Temple's bound for Li₂H₅¹⁰⁺ as a piece of the simple cubic lattice

Nuclei 1–7, of charges 1, 1, 1, 1, 1, 3, 3, are fixed at (0,1,0), (1,0,0), (1,1,0), (1,1,1), (1,1,2), (1,2,1) and (2,1,1), in units of 0.8. An electron in ℝ³, at distances r₁, …, r₇ from them, has H = −½Δ − 1/r₁ − … − 1/r₅ − 3/r₆ − 3/r₇ in atomic units. We enclose its ground energy E from a trial function's mean ⟨H⟩ and variance σ².

Bounds are rounded outwards (lower ones down, upper ones up), and gaps come from the printed numbers. Each basis's ⟨H⟩ and Eckart's numerator are rounded up, and ρ and Eckart's denominator down.

The point group Cs makes the sites within {1,2} and {6,7} equivalent. The distances, which the sums use unrounded, are
site | to 1 | to 2 | to 3 | to 4 | to 5 | to 6 | to 7 | others' charge/distance, summed | ⟨H⟩ in its 1s orbital
1 | 0 | 1.13 | 0.8 | 1.13 | 1.79 | 1.39 | 1.79 | 7.42 | −6.58
3 | 0.8 | 0.8 | 0 | 0.8 | 1.6 | 1.13 | 1.13 | 9.68 | −7.57
4 | 1.13 | 1.13 | 0.8 | 0 | 0.8 | 0.8 | 0.8 | 11.8 | −8.24
5 | 1.79 | 1.79 | 1.6 | 0.8 | 0 | 1.13 | 1.13 | 8.30 | −7.01
6 | 1.39 | 1.79 | 1.13 | 0.8 | 1.13 | 0 | 1.13 | 6.95 | −11.4

The ground state has no node, so the group leaves it unchanged, and all trial functions below are invariant too. If ρ is at most the next level of that symmetry, then ⟨(H−E)(H−ρ)⟩ ≥ 0, so E ≥ ⟨H⟩ − σ²/(ρ − ⟨H⟩) once ⟨H⟩ < ρ. Birman–Schwinger with N Sturmian shells on each of the 7 sites and a bounded tail certifies these floors under the first three such levels:
N | lowest | second | third | time
2 | −16.4 | −11.3 | −10.3 | 20 ms
4 | −13.0 | −9.11 | −8.14 | 30 ms
6 | −12.7 | −8.88 | −8.02 | 0.1 s
8 | −12.6 | −8.83 | −8.00 | 0.5 s
10 | −12.57 | −8.812 | −7.989 | 2.7 s
So take ρ = −8.82.

As a first trial function u, add up
−e^(−rᵢ²) for i = 1,2;
e^(−8r₃²);
4e^(−r₄²) + 4e^(−8r₄²);
−e^(−r₅²);
e^(−rᵢ²) + 10e^(−8rᵢ²) for i = 6,7.
With T = −½Δ and V = T − H, normalized u has ⟨T⟩ = 4.06, ⟨V⟩ = 15.96, ‖Tu‖² = 56.4, 2⟨Tu,Vu⟩ = 195.7 and ⟨V²⟩ = 310.3. So ⟨H⟩ is in [−11.90, −11.89] and σ² = ‖Hu‖² − ⟨H⟩² ≈ 56.4 − 195.7 + 310.3 − 141.5, from unrounded integrals, is at most 29.6, which gives E ≥ −11.90 − 29.6/3.07 ≥ −21.6.

Now give each site Gaussians with exponents 0.2×2.5ʲ, j = 0–31 for s, 1–10 for p, 1–6 for d and 2–4 for f, and keep their combinations of that symmetry; the interval integrals take 17 s. Temple uses the Ritz vector, and Lehmann's bound is Temple's maximized over the basis, which grows in j or in angular momentum, whichever gives the smaller σ². The split is the percentage of σ² within 0.04 of a site, from 0.04 to 0.4, and beyond 0.4 (uncertified).
basis | size | ⟨H⟩ | σ² ≤ | split | Temple | Lehmann | its gap/(−E)
s, j≤3 | 20 | −12.06 | 18.0 | 35/52/13 | −17.7 | −14.7 | 21%
s, j≤6 | 35 | −12.38 | 13.6 | 77/16/7 | −16.3 | −13.8 | 11%
s, j≤10 | 55 | −12.391 | 4.02 | 61/16/23 | −13.52 | −13.15 | 6.1%
s, j≤15 | 80 | −12.391 | 1.86 | 16/34/50 | −12.92 | −12.83 | 3.5%
sp, j≤15 | 200 | −12.5332 | 0.311 | 78/7/15 | −12.617 | −12.587 | 0.43%
sp, j≤20 | 225 | −12.5332 | 0.0941 | 29/22/49 | −12.559 | −12.552 | 0.15%
spd, j≤20 | 339 | −12.53623 | 0.0272 | 92/2/6 | −12.5436 | −12.5429 | 0.053%
spd, j≤25 | 364 | −12.53623 | 0.00481 | 53/14/33 | −12.5376 | −12.5375 | 0.010%
spd, j≤31 | 394 | −12.536233 | 0.00246 | 8/28/64 | −12.53690 | −12.53681 | 0.0046%
spdf, j≤31 | 472 | −12.536276 | 0.000510 | 35/21/44 | −12.53642 | −12.53640 | 0.00099%
In the last row Temple's bound is 0.000510/3.72 ≈ 0.00014 under ⟨H⟩, and beats the Sturmian floor −12.57.

Raising the top exponent from 1.8×10⁷ to 1.8×10⁹ divides σ² by 5.7 and lifts Temple's bound by 0.0060, while the unrounded ⟨H⟩ moves by less than 10⁻⁹. A missing cusp costs variance in proportion to (charge × ψ)² at the site. The best ψ has |ψ| = 0.073 at {1,2}, |ψ| = 0.30 at {3}, |ψ| = 0.83 at {4}, |ψ| = 0.21 at {5} and |ψ| = 1.8 at {6,7}, which, counting every site, predicts shares of <1%, <1%, 1%, <1% and 99%; within 0.04 of the sites, the row spd, j≤20 has <1%, <1%, 1%, <1% and 99%. In the row s, j≤6, Lehmann's vector cuts Temple's error, measured from −12.536276, 3.0-fold although only 52% of it is the wanted state; 43% is the last row's second Ritz state, at −8.79.

Leaving out some of the 472 functions moves the two unrounded bounds as follows:
left out | ⟨H⟩ rises by | Lehmann falls by
j>10 | 4.6×10⁻⁵ | 0.16
exponents up to 0.5 | 3.6×10⁻⁶ | 1.9×10⁻⁵
p | 0.0046 | 0.047
d | 0.0016 | 0.0071
f | 4.2×10⁻⁵ | 0.00041
those on {1,2} | 0.00013 | 0.00049
those on {3} | 0.00063 | 0.0024
those on {4} | 0.0052 | 0.030
those on {5} | 0.00038 | 0.0072
those on {6,7} | 0.36 | 0.30

With ρ = −11.3 from N = 2, Temple's last gap would be 0.00041 in place of 0.00014. Ignoring symmetry, ρ couldn't exceed the first excited level, about −10.54 (uncertified), which would widen the gap at least 1.8-fold. Lehmann's method with two levels under ρ = −7.99 gives E ≥ −12.53638. Its floor for the second level of this symmetry, with the second Ritz value, puts that level in [−8.79374, −8.79341], which is [3.74253, 3.74297] above E. By Eckart's inequality, at most (⟨H⟩ − E)/(ρ − E) ≤ 0.00011/3.71 ≤ 3.0×10⁻⁵ of the last Ritz vector's squared norm lies outside the true state. Altogether −12.53638 ≤ E ≤ −12.536276.